A two-dimensional donor in a disc with a magnetic field and a Neumann wall: local-energy bounds

In effective atomic units, H = ½(−i∇ + A)² − 1/r acts in the 2D continuum region r < 8, with ∂ψ/∂r = 0 at r = 8. The vector potential A_φ = 0.025r describes a uniform field B = 0.05. States go as e^(imφ). Bound E, the lowest level with m = −1, from both sides. Levels are counted within that sector.

Bounds are rounded outwards (lower ones down, upper ones up). Gaps come from the printed numbers.

Here ½(m/r + A_φ)² = 0.5/r² − 0.025 + 0.0003125r².

Put r = 8x and write the radial function as r f(x). On 0 < x < 1,
  Hf = [−25x f″ − 75f′ − (400 + 80x − 64x³)f]/(3200x).
The boundary condition is f′(1) = −f(1). If f > 0 inside, E lies between the extremes of the local energy e = Hf/f (Barta). For e to stay finite, f needs f′(0) = −(16/3)f(0) (the cusp).

For f = a₀ + a₁x + a₂x² that means 16a₀ + 3a₁ = 0 and a₀ + 2a₁ + 3a₂ = 0, so f = 9 − 48x + 29x². It has a zero between 0 and 1/2, since f(1/2) = −31/4, and gives no bound.

Degree 7 allows:
  f = 93 − 496x + 1287x² − 2062x³ + 2147x⁴ − 1416x⁵ + 537x⁶ − 89x⁷,
  f′ = −496 + 2574x − 6186x² + 8588x³ − 7080x⁴ + 3222x⁵ − 623x⁶,
  f″ = 2574 − 12372x + 25764x² − 28320x³ + 16110x⁴ − 3738x⁵,
  3200x·Hf = −66440x + 298130x² − 560408x³ + 513416x⁴ − 167392x⁵ − 93313x⁶ + 130048x⁷ − 83504x⁸ + 34368x⁹ − 5696x¹⁰,
  e = (−66440 + 298130x − 560408x² + 513416x³ − 167392x⁴ − 93313x⁵ + 130048x⁶ − 83504x⁷ + 34368x⁸ − 5696x⁹)/(297600 − 1587200x + 4118400x² − 6598400x³ + 6870400x⁴ − 4531200x⁵ + 1718400x⁶ − 284800x⁷).
Expand both polynomials in x^j(1 − x)^(9 − j):
j | numerator | denominator | ratio
0 | −66440 | 297600 | −0.2233
1 | −299830 | 1091200 | −0.2748
2 | −567208 | 2134400 | −0.2657
3 | −642760 | 2787200 | −0.2306
4 | −531624 | 2380800 | −0.2233
5 | −345653 | 1382400 | −0.2500
6 | −148764 | 588800 | −0.2527
7 | −38686 | 169600 | −0.2281
8 | −7988 | 32000 | −0.2496
9 | −791 | 3200 | −0.2472
The denominators are positive, so f has no other zero and e is a weighted mean of the ratios. Rows 1 and 0, rounded outwards, prove −0.2748 ≤ E ≤ −0.2232. Subdivision sharpens that to −0.2524 ≤ E ≤ −0.2232, with e least near x = 0.29.

The next level in the sector is Δ ≈ 0.146 higher. Polynomials fitted to flatten e about a numerical solution's energy, checked exactly, give:
degree | lower | upper | gap/Δ | seconds
4 | −0.57 | −0.08 | 3.4 | 0.008
6 | −0.263 | −0.223 | 0.27 | 0.01
8 | −0.2481 | −0.2463 | 0.012 | 0.01
10 | −0.247239 | −0.247196 | 2.9e-4 | 0.02
13 | −0.247217907 | −0.247217818 | 6.1e-7 | 0.03

At E ≈ −0.2472 the eigenfunction's series begins 1 − 5.33x + 14.2x² − 25.3x³ + 33.8x⁴ − 36.4x⁵, and f/93 begins 1 − 5.33x + 13.8x² − 22.2x³ + 23.1x⁴ − 15.2x⁵. The printed f of degree 7 has ⟨r⟩ ≈ 3.172, against 3.126 for the eigenfunction (both uncertified). Its bounds are 0.20 Δ apart, while its mean energy is only 3.1e-4 Δ above E (from unrounded values).

Local-energy bounds on the lowest level at five values of m:
m | lower | upper
1 | −0.19722 | −0.19721
0 | −1.99989 | −1.99988
−1 | −0.24722 | −0.24721
−2 | −0.13682 | −0.13681
−3 | −0.08100 | −0.08099
So E lies above the lowest level of m = 0, and below every level of m = 1, −2 and −3.